Ising model on the fcc lattice, with J₁, J₂, J₃, J₆ and J₇

The infinite fcc lattice consists of the integer points (x, y, z) with x + y + z even, with metric R² = x² + y² + z². Each site has a spin σ = ±1, and H = Σ J σᵢσⱼ, counting each pair once, with couplings labelled by symmetry class.

class | R² | example | pairs per site
1 | 2 | (0,0,0) to (1,1,0) | 6
2 | 4 | (0,0,0) to (2,0,0) | 3
3 | 6 | (0,0,0) to (2,1,1) | 12
6 | 12 | (0,0,0) to (2,2,2) | 4
7 | 14 | (0,0,0) to (3,2,1) | 24

Bound the ground-state energy per site, E₀, for (J₁, J₂, J₃, J₆, J₇) = (−6, −1, 1, 1, 1), (−3, −1, 1, 1, 1), (4, −2, −1, 1, −1), (−3, −1, 1, 1, −1), (3, 2, 1, 2, 1) and (3, −1, 1, 1, 1).

With spatial averages C = ⟨σᵢσⱼ⟩, the energy per site is E = 6J₁C₁ + 3J₂C₂ + 12J₃C₃ + 4J₆C₆ + 24J₇C₇. An inequality that holds in every state of a small cluster can be averaged over all the cluster's symmetry images. That makes it a linear constraint on these moments in any configuration, periodic or not. Below, a, b, c, … are the values on a cluster's sites, in order, and brackets give the classes of their pairs. Each step adds a constraint that the last optimum violates, and minimizes E again. The steps were picked from a wider search, with the final certificate known.

For (−6, −1, 1, 1, 1), E = −36C₁ − 3C₂ + 12C₃ + 4C₆ + 24C₇. Term by term, E ≥ −79 at the moments (C₁, C₂, C₃, C₆, C₇) = (1, 1, −1, −1, −1).
On the triangle a (0,0,0), b (1,1,0), c (−1,0,1) [ab, ac in class 1; bc in 3], ⟨(b+c−a)²⟩ = 3 − 4C₁ + 2C₃ ≥ 1, as the sum is odd, so L₁ = 1 − 2C₁ + C₃ ≥ 0. It was −2 at the last optimum; now linear programming gives E ≥ −55 at (1, 1, 1, −1, −1).
On the equilateral triangle a (1,3,0), b (3,0,1), c (0,1,3) [all pairs in class 7], (a+b+c)² ≥ 1 gives L₂ = 1 + 3C₇ ≥ 0. It was −2; now E ≥ −39 at (1, 1, 1, −1, −1/3).
On (0,0,0), (1,1,0), (2,2,2) [ab in 1; bc in 3; ac in 6], (a−b+c)² ≥ 1 gives L₃ = 1 − C₁ − C₃ + C₆ ≥ 0. It was −2; now E ≥ −31 at (1, 1, 1, 1, −1/3).
On (0,0,0), (1,1,0), (3,2,1) [ab in 1; bc in 3; ac in 7], (a−b+c)² ≥ 1 gives L₄ = 1 − C₁ − C₃ + C₇ ≥ 0. It was −4/3, but (5/9, 1, 1/9, −1/3, −1/3) still reaches −31.
On (0,0,0), (2,0,0), (0,1,1) [ac in 1; ab in 2; bc in 3], (b+c−a)² ≥ 1 gives L₅ = 1 − C₁ − C₂ + C₃ ≥ 0. It was −4/9; now E ≥ −89/3 at (5/9, 5/9, 1/9, −1/3, −1/3).
The certificate is E + 89/3 = 14L₁ + (23/3)L₂ + 4L₃ + L₄ + 3L₅, in which no term is negative. From above, a search of periodic cells suggests σ = −1 only where z ≡ 0, 1, 2 mod 6 (6-site cell). Per cell 8 of 36, 4 of 18, 32 of 72, 16 of 24 and 96 of 144 pairs are antiparallel, which matches the optimum, so E₀ = −89/3.
Relative to the ordering energy (a uniformly random configuration’s energy minus this one’s), 89/3, the gap went 166%, 85%, 31%, 4.5%, 4.5%, 0, and dropping one constraint reopens it to 92% (L₁), 52% (L₂), 9.0% (L₃), 4.5% (L₄) or 4.5% (L₅). For general couplings the multipliers are 2J₂ + 4J₃ − 2J₁ on L₁, (2J₁ + J₂ + 8J₃ + 4J₆ + 24J₇)/3 on L₂, 4J₆ on L₃, −2J₁ − J₂ − 8J₃ − 4J₆ on L₄ and −3J₂ on L₅. Varying J₇ alone, the proof holds for J₇ ≥ 1/24. Below 1/24 the structure is beaten by σ = +1 everywhere, with moments (1, 1, 1, 1, 1).

For (−3, −1, 1, 1, 1), E = −18C₁ − 3C₂ + 12C₃ + 4C₆ + 24C₇. With L₁ to L₅, E ≥ −24 at (0, 0, −1, −1, −1/3).
On (1,−1,0), (0,0,0), (3,1,2) [ab in 1; ac in 6; bc in 7], (a+b+c)² ≥ 1 gives L₆ = 1 + C₁ + C₆ + C₇ ≥ 0. It was −1/3; now E ≥ −23 at (1/3, 1/3, −1/3, −1, −1/3).
The certificate is E + 23 = 9L₁ + 7L₂ + 3L₅ + 3L₆ + (1 + C₆). Take σ = −1 only where z ≡ 0, 1 mod 4 (4-site cell). Per cell 8 of 24, 4 of 12, 32 of 48, 16 of 16 and 64 of 96 pairs are antiparallel, which matches the optimum, so E₀ = −23.
Relative to the ordering energy, 23, the gap went 4.3%, 0, and dropping one constraint reopens it to 70% (L₁), 58% (L₂), 12% (L₅) or 4.3% (L₆). The simpler choice of σ = +1 only where z ≡ 0 mod 3 (3-site cell) has moments (1/9, 5/9, −1/3, −1/3, 1/9), so the certificate's nonzero terms are L₁ = 4/9, L₂ = 4/3, L₆ = 8/9 and 1 + C₆ = 2/3, and it lies 9·(4/9) + 7·(4/3) + 3·(8/9) + 2/3 = 50/3 above the lower bound.

For (4, −2, −1, 1, −1), E = 24C₁ − 6C₂ − 12C₃ + 4C₆ − 24C₇. With L₁ to L₆, E ≥ −70 at (−1, 1, 1, −1, 1).
On (0,1,−1), (0,0,0), (3,2,1) [ab in 1; ac, bc in 7], (a+b−c)² ≥ 1 gives L₇ = 1 + C₁ − 2C₇ ≥ 0. It was −2; now E ≥ −42 at (−1, 1, 1, 0, 0).
On the sites of L₅, (a−b+c)² ≥ 1 gives L₈ = 1 + C₁ − C₂ − C₃ ≥ 0. It was −2; now E ≥ −30 at (−1, −1, 1, 0, 0).
On (2,0,0), (1,1,0), (0,−1,1) [ab in 1; ac, bc in 3], (a+b−c)² ≥ 1 gives L₉ = 1 + C₁ − 2C₃ ≥ 0. It was −2; now E ≥ −26 at (−1/3, 1/3, 1/3, −1, 1/3).
The certificate is E + 26 = 2L₆ + 13L₇ + 6L₈ + 3L₉ + 2(1 + C₆). Take σ = −1 only where 2x + z ≡ 0, 1 mod 4 (4-site cell, chalcopyrite-like order). Per cell 16 of 24, 4 of 12, 16 of 48, 16 of 16 and 32 of 96 pairs are antiparallel, which matches the optimum, so E₀ = −26.
Relative to the ordering energy, 26, the gap went 169%, 62%, 15%, 0, and dropping one constraint reopens it to 7.7% (L₆), 100% (L₇), 15% (L₈) or 15% (L₉). As C₇ = 1/3 + (1/3)L₆ − (1/3)L₇ − (1/3)(1 + C₆), any configuration within ε of E₀ has 1/3 − (1/6)ε ≤ C₇ ≤ 1/3 + (1/6)ε.

For (−3, −1, 1, 1, −1), E = −18C₁ − 3C₂ + 12C₃ + 4C₆ − 24C₇. With L₁ to L₉, E ≥ −31 at (1/3, 1/3, −1/3, −1, 2/3).
On (−2,0,0), (0,0,0), (1,2,1) [ab in 2; bc in 3; ac in 7], (b+c−a)² ≥ 1 gives L₁₀ = 1 − C₂ + C₃ − C₇ ≥ 0. It was −1/3; now E ≥ −30 at (1/3, 0, −1/3, −1, 2/3).
On (0,0,0), (0,2,0), (3,1,2) [ab in 2; ac, bc in 7], (a+b−c)² ≥ 1 gives L₁₁ = 1 + C₂ − 2C₇ ≥ 0. It was −1/3; now E ≥ −29 at (1, 1, 1, 1, 1).
The certificate is E + 29 = 7L₁ + 4L₃ + 9L₁₀ + 6L₁₁ + 3(1 − C₇). Take σ = +1 everywhere. Per cell 0 of 6, 0 of 3, 0 of 12, 0 of 4 and 0 of 24 pairs are antiparallel, which matches the optimum, so E₀ = −29.
Relative to the ordering energy, 29, the gap went 6.9%, 3.4%, 0, and dropping one constraint reopens it to 6.9% (L₁), 28% (L₃), 6.9% (L₁₀) or 3.4% (L₁₁). For general couplings the multipliers are −3J₁ − 2J₆ on L₁, 4J₆ on L₃, 3J₁ + 12J₃ + 6J₆ on L₁₀, 3J₁ + 3J₂ + 12J₃ + 6J₆ on L₁₁ and −9J₁ − 6J₂ − 36J₃ − 18J₆ − 24J₇ on (1 − C₇). Varying J₇ alone, the proof holds for J₇ ≤ −7/8.

For (3, 2, 1, 2, 1), E = 18C₁ + 6C₂ + 12C₃ + 8C₆ + 24C₇. With L₁ to L₁₁, E ≥ −124/3 at (−1, −1, −1, 1/3, −1/3).
On (0,0,0), (1,1,0), (1,0,1) [all pairs in class 1], (a+b+c)² ≥ 1 gives L₁₂ = 1 + 3C₁ ≥ 0. It was −2; now E ≥ −104/3 at (−1/3, −1, −1, −1/3, −1/3).
On (1,2,−1), (0,0,0), (2,1,1) [all pairs in class 3], (a+b+c)² ≥ 1 gives L₁₃ = 1 + 3C₃ ≥ 0. It was −2; now E ≥ −80/3 at (−1/3, −1, −1/3, −1/3, −1/3).
On the sites of L₁₁, (a+b+c)² ≥ 1 gives L₁₄ = 1 + C₂ + 2C₇ ≥ 0. It was −2/3; now E ≥ −68/3 at (−1/3, −1/3, −1/3, −1/3, −1/3).
On a (1,0,−1), b (0,1,−1), c (0,0,0), d (3,2,1), e (2,3,1) [ab, ac, bc, de in 1; ad, be in 6; ae, bd, cd, ce in 7], ⟨(a+b+c+d+e)²⟩ = 5 + 8C₁ + 4C₆ + 8C₇ ≥ 1, so L₁₅ = 1 + 2C₁ + C₆ + 2C₇ ≥ 0. It was −2/3; now E ≥ −56/3 at (−1/3, −1, −1/3, −1/3, 0).
On a (2,1,−1), b (0,0,0), c (0,2,0), d (1,0,1), e (2,1,1) [bd, de in 1; ae, bc in 2; ab, ac, ad, be, cd, ce in 3], ⟨(a+b+c+d+e)²⟩ = 5 + 4C₁ + 4C₂ + 12C₃ ≥ 1, so L₁₆ = 1 + C₁ + C₂ + 3C₃ ≥ 0. It was −4/3; now E ≥ −16 at (1/3, −1/3, −1/3, −1, −1/3).
On a (2,−1,−1), b (0,0,0), c (1,2,1), d (3,2,1), e (0,0,2) [be, cd in 2; ab, bc, ce in 3; ac, ad, ae, bd, de in 7], ⟨(a+b+c+d+e)²⟩ = 5 + 4C₂ + 6C₃ + 10C₇ ≥ 1, so L₁₇ = 2 + 2C₂ + 3C₃ + 5C₇ ≥ 0. It was −4/3; now E ≥ −14 at (0, −1, 0, −1, 0).
The certificate is E + 14 = (47/6)L₁₅ + (7/3)L₁₆ + (5/3)L₁₇ + (1/3)(1 + C₂) + (1/6)(1 + C₆). Take σ = −1 only where x + y − z ≡ 0 mod 4 (2-site cell, L1₁ order). Per cell 6 of 12, 6 of 6, 12 of 24, 8 of 8 and 24 of 48 pairs are antiparallel, which matches the optimum, so E₀ = −14.
Relative to the ordering energy, 14, the gap went 195%, 148%, 90%, 62%, 33%, 14%, 0, and dropping one constraint reopens it to 33% (L₁₅), 17% (L₁₆) or 14% (L₁₇). The simpler choice of σ = +1 everywhere has moments (1, 1, 1, 1, 1), so the certificate's nonzero terms are L₁₅ = 6, L₁₆ = 6, L₁₇ = 12, 1 + C₂ = 2 and 1 + C₆ = 2, and it lies (47/6)·6 + (7/3)·6 + (5/3)·12 + (1/3)·2 + (1/6)·2 = 82 above the lower bound.

For (3, −1, 1, 1, 1), E = 18C₁ − 3C₂ + 12C₃ + 4C₆ + 24C₇. With L₁ to L₁₇, E ≥ −59/3 at (−1/3, 1, −1/3, 1/3, −1/3).
On the tetrahedron a (2,2,0), b (0,0,2), c (0,0,0), d (2,0,0) [bc, cd, da in 2; ab in 6], one of a ≠ b, b = c, c = d, d = a must fail. Their failure rates obey (1 + C₆)/2 + 3(1 − C₂)/2 ≥ 1, or L₁₈ = 2 − 3C₂ + C₆ ≥ 0. It was −2/3; now E ≥ −19 at (−1/3, 7/9, −1/3, 1/3, −1/3).
On a (0,0,0), b (1,1,0), c (1,0,1), d (0,1,1), e (2,2,2) [ab, ac, ad, bc, bd, cd in 1; be, ce, de in 3; ae in 6], ⟨(a+b+c+d+e)²⟩ = 5 + 12C₁ + 6C₃ + 2C₆ ≥ 1, so L₁₉ = 2 + 6C₁ + 3C₃ + C₆ ≥ 0. It was −2/3; now E ≥ −17 at (−1/3, 1, −1/3, 1, −1/3).
The certificate is E + 17 = 8L₂ + L₁₃ + L₁₈ + 3L₁₉. Take σ = −1 only where y ≡ 0 mod 2 (2-site cell, L1₀ order). Per cell 8 of 12, 0 of 6, 16 of 24, 0 of 8 and 32 of 48 pairs are antiparallel, which matches the optimum, so E₀ = −17.
Relative to the ordering energy, 17, the gap went 16%, 12%, 0, and dropping one constraint reopens it to 38% (L₂), 2.4% (L₁₃), 3.4% (L₁₈) or 12% (L₁₉). For general couplings the multipliers are 8J₇ on L₂, 2J₁ − 2J₂ − 8J₆ on L₁₂, 4J₃ − J₂ − 4J₆ on L₁₃, −J₂ on L₁₈ and J₂ + 4J₆ on L₁₉. Varying J₇ alone, the proof holds for J₇ ≥ 0. Below 0 the structure is beaten by σ = −1 only where 8x + z ≡ 0, 1, 3, 4, 6, 9, 11, 14 mod 16 (16-site cell), with moments (−1/6, 2/3, −1/3, 0, 0).

The searches whose results were kept took 2 s.